Bounds on the spin states of a dimer of face-sharing t₂g ions with six electrons

The cluster has six orbitals and six electrons, with model parameters in eV:
- ion A: orbitals a, e and e′ at ε = 0; U = 2.5, J = 0.5
- ion B: orbitals a, e and e′ at ε = −2; U = 2.5, J = 0.5
Each atom has Σ εᵢnᵢ + U Σ nᵢ↑nᵢ↓, plus Kanamori's (U − 5J/2)nᵢnⱼ − 2J Sᵢ·Sⱼ + J(c†ᵢ↑c†ᵢ↓cⱼ↓cⱼ↑ + h.c.) for each pair of its orbitals. The hopping −t Σσ (c†ᵢσ cⱼσ + h.c.) has t = 0.8 for A(a)–B(a); t = −0.2 for A(e)–B(e) and A(e′)–B(e′).

E(S) is this finite model's lowest energy with total spin S. Which spin is lowest, and how much of the Hilbert space does a proof need?

Bounds are rounded outwards (lower ones down, upper ones up, after a tiny safety margin that can shift even round values). Unless stated otherwise, differences and percentages come from the printed numbers.

Write n(s) for an atom with n electrons and spin s. The atomic multiplets used below are
- A: 1(1/2) at 0; 2(1) at 1; 2(0) at 2 and 3.5; 3(3/2) at 3; 3(1/2) at 4.5 and 5.5; 4(1) at 8.5; 4(0) at 9.5; 5(1/2) at 15
- B: 1(1/2) at −2; 2(1) at −3; 2(0) at −2; 3(3/2) at −3; 3(1/2) at −1.5 and −0.5; 4(1) at 0.5; 4(0) at 1.5 and 3; 5(1/2) at 5

Sort the states of spin S into classes by the multiplet on each atom. If a state's parts have lengths xₖ, then ⟨H⟩ ≥ Σ fₖxₖ² − 2Σ τₖₗxₖxₗ, where fₖ is class k's atomic energy and τₖₗ, for l < k, is the norm of the hopping between two classes. So this comparison matrix's lowest eigenvalue bounds E(S) from below. H also conserves the parity of the electron count in each of {A(a), B(a)}, {A(e), B(e)} and {A(e′), B(e′)}, so each parity sector can have its own matrix, and E(S) is at least the least of their bounds. Numerically a lowest state lies in (even, even, even) for S = 0 and 3. There the matrix has 19 classes for S = 0 and one class for S = 3, of which the table lists the main ones.

class | A B | f | τ to earlier rows, S = 0 | τ to earlier rows, S = 3 | x² at the bound, S = 0 | true weight
1 | 3(3/2) 3(3/2) | 0 | – | – | 0.622 | 0.746
2 | 2(1) 4(1) | 1.5 | 0.980 to 1 | no such state | 0.257 | 0.207
3 | 3(1/2) 3(1/2) | 3 | 0.724 to 2 | no such state | 0.030 | 0.016
4 | 2(0) 4(0) | 3.5 | 1.16 to 3 | no such state | 0.012 | 0.0009
5 | 3(1/2) 3(1/2) | 4.5 − 0.5 = 4 | 0.520 to 2, 0.661 to 4 | no such state | 0.011 | 0.00003
6 | 3(1/2) 3(1/2) | 5.5 − 1.5 = 4 | 0.520 to 2, 0.661 to 4 | no such state | 0.011 | 0.00003
7 | 1(1/2) 5(1/2) | 5 | 1.09 to 2, 0.836 to 4 | no such state | 0.015 | 0.004
8 | 2(0) 4(0) | 2 + 3 = 5 | 0.938 to 5, 0.542 to 7 | no such state | 0.001 | <10⁻⁵
9 | 2(0) 4(0) | 3.5 + 1.5 = 5 | 0.938 to 6, 0.542 to 7 | no such state | 0.001 | <10⁻⁵
10 | 3(1/2) 3(1/2) | 5 | 0.545 to 2, 0.418 to 4, 0.542 to 8, 0.542 to 9 | no such state | 0.008 | 0.002
11 | 4(1) 2(1) | 5.5 | 0.980 to 1, 0.724 to 3, 0.520 to 5, 0.520 to 6, 0.545 to 10 | no such state | 0.029 | 0.024
12 | 2(0) 4(0) | 6.5 | 0.400 to 7, 0.800 to 10 | no such state | 0.0003 | 0.00002
13 | 4(0) 2(0) | 7.5 | 1.16 to 3, 0.661 to 5, 0.661 to 6, 0.418 to 10 | no such state | 0.002 | 0.0001
14 | 5(1/2) 1(1/2) | 13 | 1.09 to 11, 0.836 to 13 | no such state | 0.0003 | 0.00007
the rest | … | … | … | … | 0.0007 | 0.00002

With their entries unrounded, the whole matrices' lowest eigenvalues are at least −0.841 and −0.001. Next, keep all states below a cut in f. Alone they give an upper bound. Keeping their coupling to the rest, whose own block is replaced by floors from its comparison matrix, gives a lower bound. For S = 0 the cuts keep 1, 10, 127, 163 and 174 of 175 states. The last row is a verified diagonalization, and the others took 0.6 s in all.

method | E(0) | E(1) | E(2) | E(3)
classes by charge alone | ≥ −1.213 | ≥ −1.002 | ≥ −0.769 | ≥ −0.001
classes by multiplet | ≥ −0.860 | ≥ −0.924 | ≥ −0.548 | ≥ −0.001
classes by multiplet and parity | ≥ −0.841 | ≥ −0.768 | ≥ −0.466 | ≥ −0.001
cut at 1 eV | [−0.841, 0.001] | [−0.768, 0.001] | [−0.466, 0.001] | [−0.001, 0.001]
cut at 3 eV | [−0.841, −0.483] | [−0.715, −0.439] | [−0.441, −0.332] | [−0.001, 0.001]
cut at 6 eV | [−0.690, −0.686] | [−0.611, −0.609] | [−0.441, −0.440] | [−0.001, 0.001]
cut at 10 eV | [−0.690, −0.687] | [−0.611, −0.610] | [−0.441, −0.440] | [−0.001, 0.001]
cut at 16 eV | [−0.689, −0.688] | [−0.611, −0.610] | [−0.441, −0.440] | [−0.001, 0.001]
all states | [−0.6890, −0.6889] | [−0.6109, −0.6108] | [−0.4401, −0.4400] | [−0.0001, 0.0001]

For S = 0 the multiplet bound in the sector shown misses the last row's upper end by 0.1521 eV, or 22% of |E(0)|, which measures the gain from hopping. Making the true state's couplings between classes all negative accounts for 0.2% of the unrounded slack; that part is interference around loops of classes. The ground state is a singlet, and the triplet is 78.0 to 78.2 meV higher. Given its upper bound, the rows down to the cut at 6 eV already exclude the other spins shown. Successive intervals from S = 0 are in the ratio 1 : 2.19 : 5.64, where a Heisenberg coupling gives 1 : 2 : 3 and pure double exchange gives equal ones.

With every hopping scaled, the bound by multiplet and parity and a numerical eigenvector give these brackets.

factor | E(0) | E(1) | E(2) | E(3) | width/|E(0)|
0.25 | [−0.05088, −0.05015] | [−0.04266, −0.04212] | [−0.02587, −0.02568] | [−0.00001, 0.00001] | 1.5%
0.5 | [−0.204, −0.192] | [−0.1742, −0.1649] | [−0.1079, −0.1051] | [−0.00001, 0.00001] | 6.3%
1.5 | [−1.949, −1.377] | [−1.818, −1.241] | [−1.034, −0.973] | [−0.00001, 0.00001] | 42%
2 | [−3.379, −2.197] | [−3.094, −1.983] | [−1.709, −1.616] | [−0.00001, 0.00001] | 54%